Certifying the spin gap of a seven-site cluster with 10 bonds in the attractive Hubbard model

The seven sites have one orbital each, and the 10 bonds are 1–2–3–4, 6–7, 1–3, 1–4, 1–6, 2–4, 2–5 and 3–5. The Hamiltonian is H = −t Σ hᵢⱼ + U Σ nᵢ↑nᵢ↓, where hᵢⱼ = Σσ (c†ᵢσ cⱼσ + h.c.) hops along a bond. Here t = 1 and U = −2, so energies are in units of t.

For seven electrons in this finite lattice model, E(S) is the lowest energy with total spin S. Which spin lies lowest, and by how much?

Bounds are rounded outwards (lower ones down, upper ones up, after a tiny safety margin that can shift even round values). Gaps and percentages come from the rounded numbers.

The one-electron levels are −3.390, −1.215, −0.303, 0.592, 1, 1.444 and 1.872, so seven free electrons leave an open shell, with one in the orbital at 0.592. Site by site, the frontier orbital is (0.41, −0.05, −0.05, −0.51, 0.18, 0.37, −0.63) at 0.592.

S | multiplets | free electrons | E(S) ≤ (numerical eigenvector)
1/2 | 784 | −9.22 | −13.294
3/2 | 392 | −7.92 | −11.048
5/2 | 48 | −5.26 | −7.038
7/2 | 1 | 0.00 | 0.001

The trial states suggest Δ = E(3/2) − E(1/2) ≈ 2.246, but a positive lower bound on Δ needs a lower bound on E(3/2) above −13.294. We minimize ⟨H⟩ over moments for which ⟨A†B⟩ is a positive semidefinite matrix, and verify the dual solution in interval arithmetic. The sector enters as ⟨A†Z⟩ = 0 for Z = Σnᵢ − 7 and the total Sᶻ − S and S⁺, which annihilate a multiplet's top state. Moments are averaged over the symmetry (2↔3). Rung 0 draws A and B from 1, cᵢσ, nᵢ, nᵢ↑nᵢ↓, cᵢ↑cᵢ↓ and the spins Sᵢ, and each later rung adds a family, all together with adjoints, spin-rotated images and i ↔ j.

rung | added | moments | seconds | E(1/2) ≥ | E(3/2) ≥ | Δ ≥ | Δ ≤
0 | – | 223 and 223 | 0.1 | −15.225 | −11.921 | 1.373 | 4.177
1 | nᵢ↓cᵢ↑ on the 7 sites | 317 and 317 | 0.2 | −13.596 | −11.209 | 2.085 | 2.548
2 | c†ⱼ↓cᵢ↑cᵢ↓ on the 10 bonds | 704 and 704 | 0.7 | −13.482 | −11.120 | 2.174 | 2.434
3 | nᵢcⱼ↑ on the 10 bonds | 1215 and 1215 | 2.7 | −13.352 | −11.069 | 2.225 | 2.304
4 | c†c and cc on all 21 pairs (the D, Q and G conditions) | 2038 and 2038 | 9.3 | −13.316 | −11.054 | 2.240 | 2.268
5 | c†ₖ↓cᵢ↑cᵢ↓ on the 6 pairs i, k two bonds apart | 2435 and 2435 | 15 | −13.310 | −11.053 | 2.241 | 2.262

Rung 0 is the first to prove Δ > 0, and the last bracket is 0.93% as wide as the expected gap. For the other spins, rung 0 without the condition on S⁺ gives E(S) ≥ −7.262 for all S ≥ 5/2. So the ground state is a doublet, and these bounds put every other spin at least 2.241 higher. Here the sectors are small enough for verified Cholesky factorizations of H − E. With the numerical eigenvectors they give −13.2943 ≤ E(1/2) ≤ −13.2942 and −11.0485 ≤ E(3/2) ≤ −11.0484, so 2.2457 ≤ Δ ≤ 2.2459. The differences of each rung's two lower bounds, 2.387, 2.362, 2.283, 2.262 and 2.257 from rung 1 on, are only estimates. At rung 4, a rotation-invariant mixture with only ⟨S²⟩ ≥ 15/4 has 916 moments and gives E(3/2) ≥ −11.715, a loss of 0.661. Keeping Sᶻ = 3/2 but dropping the condition on S⁺ gives −11.054, with no loss at these digits.

Some uncertified moments at rung 5, beside the symmetry-averaged trial states', are:

moment | S = 1/2, optimum | S = 1/2, trial | S = 3/2, optimum | S = 3/2, trial
⟨Sᶻ₁⟩ | 0.080 | 0.080 | 0.143 | 0.143
⟨Sᶻ₂⟩ | 0.013 | 0.012 | 0.254 | 0.254
⟨Sᶻ₄⟩ | 0.098 | 0.098 | 0.203 | 0.203
⟨Sᶻ₅⟩ | 0.039 | 0.037 | 0.264 | 0.265
⟨Sᶻ₆⟩ | 0.114 | 0.116 | 0.144 | 0.144
⟨Sᶻ₇⟩ | 0.142 | 0.144 | 0.237 | 0.237
⟨h₁₂⟩ | 0.601 | 0.603 | 0.619 | 0.618
⟨h₁₄⟩ | 0.917 | 0.927 | 0.724 | 0.726
⟨h₁₆⟩ | 1.119 | 1.119 | 1.081 | 1.081
⟨h₂₃⟩ | 0.997 | 0.996 | 0.167 | 0.168
⟨h₂₄⟩ | 0.807 | 0.814 | 0.791 | 0.793
⟨h₂₅⟩ | 0.904 | 0.903 | 0.876 | 0.876
⟨h₆₇⟩ | 1.191 | 1.192 | 1.151 | 1.152
electrons per orbital at −0.303 | 1.927 | 1.935 | 1.011 | 1.010
electrons per orbital at 0.592 | 1.012 | 1.012 | 0.987 | 0.988
electrons per orbital at 1.000 | 0.014 | 0.010 | 0.999 | 1.000
electrons per orbital at 1.444 | 0.069 | 0.064 | 0.037 | 0.036
electrons per orbital at 1.872 | 0.048 | 0.045 | 0.030 | 0.030

For other values of U the first rungs give these lower bounds on Δ.

U | E(1/2) ≤ | E(3/2) ≤ | difference | rung 1 | rung 2 | rung 3 | rung 4 | rung 5
−8 | −28.664 | −22.026 | 6.638 | 6.029 | 6.302 | 6.545 | 6.585 | 6.595
1 | −7.490 | −6.575 | 0.915 | 0.848 | 0.875 | 0.899 | 0.912 | 0.912
2 | −5.992 | −5.419 | 0.573 | 0.323 | 0.402 | 0.487 | 0.555 | 0.558
4 | −4.135 | −3.715 | 0.420 | −0.243 | −0.100 | 0.124 | 0.329 | 0.335
8 | −2.435 | −2.074 | 0.361 | −0.538 | −0.431 | −0.053 | 0.181 | 0.187
16 | −1.313 | −1.073 | 0.240 | −0.414 | −0.361 | −0.049 | 0.106 | 0.111